The order of 2 forms of GaH₂⁻, by two-sided energy bounds

A. GaH₂⁻ lies in the yz plane, with z pointing from Ga along the bisector of its two equal bonds. It has Ga–H = 1.73 Å and ∠HGaH = 92°. Its state is the lowest ¹A₁ in C₂v, from 8a₁² 4b₂² 9a₁².
B. GaH₂⁻ lies in the yz plane, with z pointing from Ga along the bisector of its two equal bonds. It has Ga–H = 1.62 Å and ∠HGaH = 119°. Its state is the lowest ³B₁ in C₂v, from 8a₁² 4b₂² 9a₁¹ 4b₁¹.

At each geometry Ĥ is the Coulomb Hamiltonian of 6 electrons (28 more are frozen) in 6 orbitals: the highest occupied orbitals of restricted Hartree–Fock in aug-cc-pVDZ, and the virtual combinations that complete the STO-3G space by largest overlap. Its rounded integrals define a finite-basis problem, not the continuum one. Bound the energy differences, in mEh, from k Lanczos steps on each Hartree–Fock (HF) determinant. Bounds are rounded outwards. Widths are taken from the printed bounds; other table entries, intermediate steps and diagnostics use unrounded values.

As exceptions, Ritz differences, bounds on differences and percentages based on them come from bounds that are already rounded. The percentage after “at least” is rounded down.

Count each spectrum from its own HF energy (−1924.331 Eh for A), so that the first Lanczos element is a₁ = 0. Later diagonal elements are a_k, and off-diagonal ones b_k. β is the second level rounded down, proved by an untimed Cholesky factorization of the whole matrix with its lowest state lifted. Percentages are the largest uncertified weights of excitations.
form | HF energy | states | second level | β | largest part of b₁² | b₁ | a₂ | b₂
A | 0 | 56 | 92% 9a₁² → 4b₁² | 335 | 15% 8a₁ 4b₂ → 5b₂ 10a₁ | 172.00 | 1012.71 | 329.13
B | 5.12263 | 51 | 76% 8a₁ → 9a₁ | 268 | 23% 8a₁ 4b₂ → 10a₁ 5b₂ | 158.32 | 1090.37 | 280.18

The lowest Ritz value U is an upper bound, and Temple's U − σ²/(β − U) a lower one. Lehmann's, the best from the same moments, is the lowest level after adding the diagonal element that makes β an eigenvalue. Take k = 2. For A, U = 1012.71/2 − √(1012.71²/4 + 172.00²) ≈ −28.42, with the residual σ = 329.13×28.42/√(172.00² + 28.42²) = 53.66, so Temple gives −28.42 − 53.66²/363.42 ≈ −36.4. Lehmann's extra element is 335 + 329.13²/(1012.71 − 335 + 172.00²/335) = 476.4, which gives −35.4. For B, U = 1090.37/2 − √(1090.37²/4 + 158.32²) ≈ −22.52, with the residual σ = 280.18×22.52/√(158.32² + 22.52²) = 39.46, so Temple gives −22.52 − 39.46²/290.52 ≈ −27.9. Lehmann's extra element is 268 + 280.18²/(1090.37 − 268 + 158.32²/268) = 353.7, which gives −27.5.

To enclose the difference between B and A (uncertified, 12.76), start from that of the HF energies, add a bound on the first one's correlation energy, and subtract the opposite bound on the second's. The correlation energies shown use Lehmann's bound:
k | ms | correlation, A | correlation, B | Ritz difference (no bound) | Temple | Lehmann | width/difference
1 | 0.1 | [−88.4, 0] | [−93.6, 0] | 5.1 | [−88.5, 93.6] | [−88.5, 93.6] | 14
2 | 0.3 | [−35.4, −28.4] | [−27.5, −22.5] | 11.0 | [5.6, 19.1] | [6.0, 18.1] | 0.95
3 | 0.3 | [−32.2, −30.6] | [−24.33, −23.59] | 12.13 | [11.22, 14.34] | [11.39, 13.74] | 0.18
4 | 0.4 | [−31.63, −31.32] | [−23.95, −23.80] | 12.64 | [12.44, 13.15] | [12.49, 12.96] | 0.037
6 | 0.6 | [−31.522, −31.502] | [−23.880, −23.871] | 12.75 | [12.738, 12.798] | [12.744, 12.774] | 0.0024

Against the uncertified −31.519 and −23.877, the printed upper bounds at k = 4 are off by 0.199 and 0.077, which cancel to 0.122 in their difference. In the enclosure they add, along with Lehmann's 0.111 and 0.073, to 0.46 before its own rounding. The first row to prove that B lies above A is k = 2. Correlation within this space raises the difference by at least 148%.

form | largest weights (uncertified) | correlation, k = 6 | above A | kJ/mol | CCSD(T), kJ/mol
A | 96% RHF | [−31.522, −31.502] | 0 | 0 | 0
B | 98% ROHF | [−23.880, −23.871] | [12.744, 12.774] | [33.45, 33.54] | 64.1

No other symmetry of the same spin in this space falls below these bounds. The last column, uncertified, correlates the valence electrons in all of aug-cc-pVDZ. It puts B 91% above the middle of its interval, an effect of the small space that the bounds do not cover.